A particle in a floor plan of ten rectangles

· · · A ·
· · B C ·
D E F G H
· I J · ·

The columns are 1, 2, 2, 3 and 2 wide, and the rows, from the top, 2, 2, 3 and 1 high. Bound the lowest eigenvalue λ of the continuum −∇² in the lettered region, with ψ = 0 on its walls. Where is the coarse lower bound's slack?

Bounds are rounded outwards (lower ones down, upper ones up). Gaps come from the printed bounds.

Enlarging the region lowers λ, so the enclosing 10×8 box gives λ ≥ π²(1/100 + 1/64) ≥ 0.2529. Rounding it into a disc of the same area 50 also lowers it (Faber–Krahn), so λ ≥ 2.4048²π/50 ≥ 0.3633. Along a wall-to-wall chord of length ℓ, the kinetic energy is at least π²/ℓ² per unit probability. Summed over the axis-parallel chords through a point, 1/ℓ² is 1/100 + 1/49 = 149/4900 in G; 1/100 + 1/36 = 17/450 in F; 1/49 + 1/25 = 74/1225 in C; 1/36 + 1/25 = 61/900 in B; 1/100 + 1/16 = 29/400 in E; 1/36 + 1/16 = 13/144 in J; and no less in A, D, H and I. So λ ≥ 149π²/4900 ≥ 0.3001.

The inscribed 5×5 rectangle BCFG gives λ ≤ 2π²/25 ≤ 0.7896. A better trial state mixes the normalized ground states of four rectangles, each extended by zero: u₁ on BCFG (5×5, level 0.7896), u₂ on DEFGH (10×3, level 1.196), u₃ on EFIJ (4×4, level 1.234) and u₄ on ACG (3×7, level 1.299). Where they overlap, (∫uᵢuⱼ, ∫∇uᵢ·∇uⱼ) is (0.614, 0.304) for u₁u₂; (0.145, −0.103) for u₁u₃; (0.629, 0.376) for u₁u₄; (0.559, 0.401) for u₂u₃; (0.302, 0.0909) for u₂u₄. These are rounded to the safe side, and ψ = 10u₁ + 2u₂ + 4u₃ + u₄ has ∫ψ² ≥ 179.892 and ∫|∇ψ|² ≤ 123.0066, so λ ≤ 0.6838.

Hersch's method gives each shared edge its own number p, and adds p∫ψ² over that edge to the energy on one side and −p∫ψ² on the other, which changes nothing in total. Each rectangle then separates into intervals with these Robin coefficients at their ends (∞ at walls), and λ is at least the lowest rectangle's level. The table gives each interval's two coefficients and its ground state, with rounded constants and coordinates measured within the rectangle, and adds up the exact levels, each rounded down.

rectangle | x ends: ground state | y ends: ground state | level ≥
A | (∞, ∞): sin(πx/3) | (−0.83, ∞): sinh(0.752(2−y)) | 1.096 − 0.566 = 0.530
B | (∞, −0.27): sin(0.561x) | (−0.35, ∞): sin(0.460(2−y)) | 0.314 + 0.211 = 0.525
C | (0.27, ∞): sin(0.654(3−x)) | (−0.21, 0.83): sin(0.309(2−y) + 0.36) | 0.427 + 0.095 = 0.522
D | (∞, −1.18): sinh(0.748x) | (∞, ∞): sin(πy/3) | −0.560 + 1.096 = 0.536
E | (1.18, −0.47): sinh(0.370x + 0.32) | (0.94, ∞): sin(0.810(3−y)) | −0.138 + 0.656 = 0.518
F | (0.47, 0.05): cos(0.455x − 0.80) | (1.1, 0.35): sin(0.555y + 0.47) | 0.207 + 0.308 = 0.515
G | (−0.05, 0.83): sin(0.344(3−x) + 0.39) | (∞, 0.21): sin(0.631y) | 0.118 + 0.397 = 0.515
H | (−0.83, ∞): sinh(0.752(2−x)) | (∞, ∞): sin(πy/3) | −0.566 + 1.096 = 0.530
I | (∞, −0.25): sin(0.583x) | (∞, −0.94): sin(0.422y) | 0.339 + 0.177 = 0.516
J | (0.25, ∞): sin(0.918(2−x)) | (∞, −1.1): sinh(0.553y) | 0.843 − 0.307 = 0.536

Hence λ ≥ 0.515, set by F and G. Subdividing tightens this. Each row below uses the optimal p on its grid for the lower bound, and Rayleigh–Ritz with piecewise biquadratic functions for the upper one. Graded parts grow as 1:3:5:… from both ends.

parts per side | numbers p | functions | lower | upper | gap/upper | time
1 | 11 | 23 | 0.519 | 0.598 | 13% | 4 ms
2 equal | 62 | 125 | 0.544 | 0.588 | 7.5% | 10 ms
4 equal | 284 | 569 | 0.563 | 0.584 | 3.6% | 20 ms
8 equal | 1208 | 2417 | 0.5731 | 0.5823 | 1.6% | 70 ms
8 graded | 1208 | 2417 | 0.5768 | 0.5815 | 0.81% | 70 ms
16 graded | 4976 | 9953 | 0.5799 | 0.5814 | 0.26% | 0.4 s

The certificate's 0.515 closes 70% of the gap between Faber–Krahn's 0.3633 and the upper bound 0.5814.

With undivided rectangles, the best p makes all 10 levels equal, and their Lagrange multipliers act as probabilities. On the best trial state the 10 inequalities have a total slack of 0.5814 − 0.519 ≈ 0.062. The shares, uncertified, are:

rectangle | multiplier | trial probability | slack
G | 32.5% | 36.8% | 18.3%
F | 30.1% | 29.0% | 47.1%
C | 18.7% | 18.3% | 15.0%
B | 7.1% | 6.9% | 5.9%
E | 7.1% | 5.7% | 6.3%
A | 1.5% | 1.1% | 2.3%
H | 1.3% | 1.1% | 2.4%
J | 0.9% | 0.6% | 2.3%
I | 0.6% | 0.4% | 0.2%
D | 0.2% | 0.1% | 0.2%